Moment bounds for a ligand-centred triangle of ions of spin 1, 1/2 and 1/2, with a hole

The cluster has six orbitals and seven electrons, with model parameters in eV:
- ion A: orbitals d₁ and d₂ at ε = −1.4; U = 4, J = 0.8
- ions B and C: orbital d₁ at ε = 1; U = 4
- ligand L: orbitals x and y at ε = −6; U = 3, J = 0.6
Each atom has Σ εᵢnᵢ + U Σ nᵢ↑nᵢ↓, plus Kanamori's (U − 5J/2)nᵢnⱼ − 2J Sᵢ·Sⱼ + J(c†ᵢ↑c†ᵢ↓cⱼ↓cⱼ↑ + h.c.) for each pair of its orbitals. The hopping −t Σσ (c†ᵢσ cⱼσ + h.c.) has t = 0.6 for A(d₁)–L(x); t = −0.3 for B(d₁)–L(x) and C(d₁)–L(x); t = 0.52 for B(d₁)–L(y); t = −0.52 for C(d₁)–L(y).

E(S) is this finite model's lowest energy with total spin S, measured from −12.2 eV, the rounded minimum without hopping. Do high-degree operators on single atoms or bilinears between atoms give the better lower bound?

Bounds are rounded outwards (lower ones down, upper ones up). Gaps and percentages come from the printed numbers, and those marked ≤ are rounded up.

Writing n(s) for n electrons with spin s, the interacting atoms have these lowest energies at and near their fillings:
- A: 1(1/2) at −1.4; 2(0) at 0.4; 2(1) at −1.2; 3(1/2) at 3.8
- B and C: 0(0) at 0; 1(1/2) at 1; 2(0) at 6
- L: 2(0) at −9.6; 2(1) at −10.8; 3(1/2) at −12; 4(0) at −12

Without hopping, a lowest state has 2(1) on A, 0(0) on B, 1(1/2) on C and 4(0) on L, at −1.2 + 1 − 12. With it, numerical eigenvectors give E(1/2) ≤ −0.7453, E(3/2) ≤ −0.7235 and E(5/2) ≤ 0.9140. For certified lower bounds we minimize ⟨H⟩ over symmetric moments that make ⟨X†Y⟩ positive semidefinite for X and Y in one list for the whole cluster, in a state annihilated by Σnᵢ − 7, by the total Sᶻ − S and S⁺, and by operators that lead to an impossible sector. The list always has 1, c, c† and the bilinears within each atom.

One route adds the bilinears between atoms, which gives the D, Q and G conditions. The other makes each interacting atom's density matrix positive, and adds the spin-½ parts of its cubic operators c†cc and quintic ones c†c†ccc, with adjoints, in which just one orbital, a hopping one, appears an odd number of times. For example, with A's orbitals numbered in order, the commutator of c₁↑ with that atom's energy is −1.4c₁↑ + 4n₁↓c₁↑ + 1.6n₂↑c₁↑ + 2.4n₂↓c₁↑ − 0.8S⁻₂c₁↓ + 0.8c†₁↓c₂↓c₂↑. Spin dressing adds Sᶻc↑ + S⁻c↓, with an ion's spin and another atom's hopping electron.

constraints | moments for each S | seconds | E(1/2) ≥ | E(3/2) ≥ | gap/|E(1/2)|
atomic density matrices | 176, 176 | 0.2 | −1.458 | −1.107 | 96%
those + cubic | 386, 386 | 0.4 | −0.921 | −0.7541 | 24%
those + cubic + quintic | 706, 706 | 1.5 | −0.917 | −0.7529 | 23%
DQG | 578, 578 | 1.6 | −0.7557 | −0.7236 | 1.4%
DQG + atomic density matrices | 590, 590 | 3.0 | −0.7552 | −0.7236 | 1.3%
both routes | 1024, 1024 | 6.2 | −0.7540 | −0.7236 | 1.2%
both + spin dressing | 1575, 1575 | 16 | −0.7507 | −0.7236 | 0.72%

For the doublet, which hopping takes down to −0.745 eV, the atomic route leaves 17 times the gap that DQG does. The trial states put the quartet 21.8 meV above the doublet, and the table proves at least 21.7 meV. These are some uncertified optimal moments for S = 1/2, each rounded on its own, where a hop is Σσ (c†c + h.c.).

mean of | first row | with cubic | DQG | last row | trial state, symmetrized
electrons in A(d₁) | 1.000 | 1.000 | 0.993 | 0.995 | 0.996
electrons in A(d₂) | 1.000 | 1.000 | 1.000 | 1.000 | 1.000
electrons in B(d₁) | 0.914 | 0.690 | 0.666 | 0.662 | 0.659
electrons in C(d₁) | 0.914 | 0.690 | 0.666 | 0.662 | 0.659
electrons in L(x) | 1.609 | 1.893 | 1.927 | 1.928 | 1.931
electrons in L(y) | 1.562 | 1.727 | 1.748 | 1.752 | 1.755
spin squared on A | 1.974 | 1.959 | 1.956 | 1.960 | 1.963
spin squared on B | 0.686 | 0.505 | 0.488 | 0.485 | 0.483
spin squared on C | 0.686 | 0.505 | 0.488 | 0.485 | 0.483
hop A(d₁)–L(x) | 1.199 | 0.462 | 0.314 | 0.307 | 0.297
hop B(d₁)–L(x) | −0.618 | −0.328 | −0.270 | −0.271 | −0.270
hop B(d₁)–L(y) | 1.169 | 0.939 | 0.835 | 0.832 | 0.826
hop C(d₁)–L(x) | −0.618 | −0.328 | −0.270 | −0.271 | −0.270
spin product of A and B | −0.423 | −0.487 | −0.492 | −0.495 | −0.496

Scaling every hopping changes the comparison as follows.

S | factor | E(S) ≤ | with cubic | gap | DQG | gap
1/2 | 0.25 | −0.06282 | −0.0778 | 24% | −0.06302 | 0.32%
1/2 | 0.5 | −0.2293 | −0.2854 | 24% | −0.2313 | 0.87%
1/2 | 2 | −2.1737 | −2.568 | 18% | −2.2002 | 1.2%
1/2 | 4 | −6.0422 | −6.603 | 9.3% | −6.0768 | 0.57%
3/2 | 0.25 | −0.062577 | −0.06310 | 0.84% | −0.062579 | ≤0.01%
3/2 | 0.5 | −0.22656 | −0.2318 | 2.3% | −0.22657 | ≤0.01%
3/2 | 2 | −2.04466 | −2.1393 | 4.6% | −2.04469 | ≤0.01%
3/2 | 4 | −5.34817 | −5.516 | 3.1% | −5.34827 | ≤0.01%